Bounds on the strength of the ¹A₁ → ¹B₂ line of [CH₂CHCHCHCHCHCH₂]⁺

C₇H₉⁺ is the planar all-trans zigzag CH₂–CH–CH–CH–CH–CH–CH₂, numbered 1 to 7 in that order. Its chain bonds lie in the yz plane at ±30° to +y, with the even atoms towards +z, and all its angles are 120°. Its bonds, and their symmetric copies, are C1–C2 = 1.36, C2–C3 = 1.43, C3–C4 = 1.40 and C–H = 1.09 Å. Ĥ is the Coulomb Hamiltonian of 6 π electrons (44 more are frozen) in 7 orbitals: π₁² π₂² π₃² of Hartree–Fock (RHF) in cc-pVDZ, and the 4 virtual π combinations closest to the STO-3G space. Its rounded integrals define a finite-basis problem, not the continuum one. Energies are in mEh, with totals counted from E(RHF) = −270.042 Eh. The Fock levels are π₁ −650 (27% on C4), π₂ −584 (26% each on C2 and C6), π₃ −491 (28% on C4), π₄ −110 (32% each on C3 and C5), π₅ 50, π₆ 163 (24% each on C2 and C6) and π₇ 228 (22% on C4). Percentages are uncertified weights of orbitals on atoms and, below, of vectors in excitations i → a of the RHF determinant (only the largest are listed). The active orbitals are then relaxed to minimize the mean energy of the two states below (CASSCF), and keep their names.

ψ₀ is the lowest of 254 ¹A₁ states and ψ₁ the lowest of 236 ¹B₂ states (in C₂v), ω above it. Bound T = |⟨ψ₁|Σy|ψ₀⟩|, with the sum over electrons, in bohr, and this component's oscillator strength f = ⅔ωT² (ω in Eh), given sharp floors under the next level of each symmetry. The trial pairs φ₀, φ₁ start from the determinant with RHF's occupations and its best combination of single excitations (rank 0/1), and are improved by the Ritz method in their Krylov spaces. Bounds are rounded outwards. Widths are taken from the printed bounds; other table entries, intermediate steps and diagnostics use unrounded values.

As an exception, the bounds on f come from the printed ones on T and ω. The sines s₀ and s₁ and the margin e are rounded up, and the percentage after “at least” down.

ψ₁ is 79% π₃ → π₄. The second levels, rounded down and proved by untimed Cholesky factorizations, are β = 100 for ¹A₁ (32% π₃² → π₄²) and 140 for ¹B₂ (42% π₁ → π₄). Filling the highest eigenvalues of y in these orbitals, 6.88, 4.62 and 2.3, with 6 electrons gives ‖Σy‖ ≤ 27.6.

A trial state with mean energy E and spread σ is within an angle tan θ ≤ σ/(β − E) of its target; call the resulting sines s₀ and s₁. Let t = |⟨φ₁|Σy|φ₀⟩|, and let Δ_j = √(‖Σy φ_j‖² − t²) be the size of whatever else the operator makes of φ_j. Splitting each ψ along and across its φ, Cauchy–Schwarz puts T within e = s₁Δ₀ + s₀Δ₁ + s₀s₁‖Σy‖ of t cos θ₀ cos θ₁.

At Krylov 6, tan θ₀ ≤ 11.10/(100 + 75.02) and tan θ₁ ≤ 16.63/(140 − 70.35), so s₀ = 0.0634 and s₁ = 0.233. There t = 3.877, Δ₀ = 0.876 (42% π₃ → π₆ and 21% π₂ → π₅) and Δ₁ = 4.81 (28% π₂ → π₄ and 26% π₃² → π₄²). So e = 0.233×0.876 + 0.0634×4.81 + 0.0634×0.233×27.6 ≈ 0.92, and T lies between 0.9707×3.877 − e and 3.877 + e, in [2.8, 4.8]. Temple's corrections σ²/(β − E) are 0.704 and 3.97, which put ω in [141.4, 146.1] about E₁ − E₀ = 145.38.
trial pair | dimensions | ms | t | Δ₀ | Δ₁ | s₀ | s₁ | T | ω | f
rank 0/1 | 1/6 | 0.4 | 4.283 | 0.817 | 6.15 | no bound, as E > β | – | – | – | –
Krylov 2 | 2/2 | 0.8 | 4.090 | 0.691 | 5.52 | 0.496 | 0.922 | [0, 21] | [−129, 208] | ≤ 62
Krylov 4 | 4/4 | 1 | 3.961 | 0.758 | 4.97 | 0.154 | 0.496 | [0.1, 7.2] | [124, 151] | [0, 5.3]
Krylov 6 | 6/6 | 2 | 3.877 | 0.876 | 4.81 | 0.0634 | 0.233 | [2.8, 4.8] | [141.4, 146.1] | [0.7, 2.3]
Krylov 8 | 8/8 | 3 | 3.847 | 0.923 | 4.81 | 0.0262 | 0.121 | [3.49, 4.18] | [144.1, 145.3] | [1.17, 1.70]
Krylov 12 | 12/12 | 4 | 3.850 | 0.920 | 4.84 | 0.00446 | 0.0156 | [3.812, 3.889] | [145.053, 145.075] | [1.405, 1.463]
Krylov 16 | 16/16 | 5 | 3.855 | 0.916 | 4.84 | 0.000348 | 0.00243 | [3.8513, 3.8593] | [145.068, 145.070] | [1.4344, 1.4405]
Krylov 24 | 24/24 | 7 | 3.856 | 0.916 | 4.84 | 1.72×10⁻⁶ | 4.29×10⁻⁵ | [3.855482, 3.855578] | [145.069, 145.070] | [1.437608, 1.437691]

At Krylov 24, 83% of e comes from the upper state's angle alone; the upper state is 70 below its β, and the lower one 175. T's interval, of first order in the errors, is 0.0025% of its middle wide, while ω's, of second order, is 0.00069%. This space has no diffuse or outer correlating orbitals, so the real line can lie far from the model's. The starting pair gives f = 2.15, at least 49% too high.

Varying C1–C2, with new orbitals, Krylov 24 gives:
C1–C2 | upper state | s₀ | s₁ | T | ω
1.20 Å | 83% π₃ → π₄ | 5.75×10⁻⁷ | 1.67×10⁻⁵ | [3.478573, 3.478616] | [164.265, 164.266]
1.36 Å | 79% π₃ → π₄ | 1.72×10⁻⁶ | 4.29×10⁻⁵ | [3.855482, 3.855578] | [145.069, 145.070]
1.50 Å | 75% π₃ → π₄ | 5.24×10⁻⁶ | 0.000577 | [4.15111, 4.15199] | [129.097, 129.098]
1.60 Å | 72% π₃ → π₄ | 1.55×10⁻⁵ | 0.000744 | [4.3322, 4.3335] | [116.756, 116.757]

So T rises at each step from 1.20 Å to 1.60 Å. The energy ω falls at each step from 1.20 Å to 1.60 Å.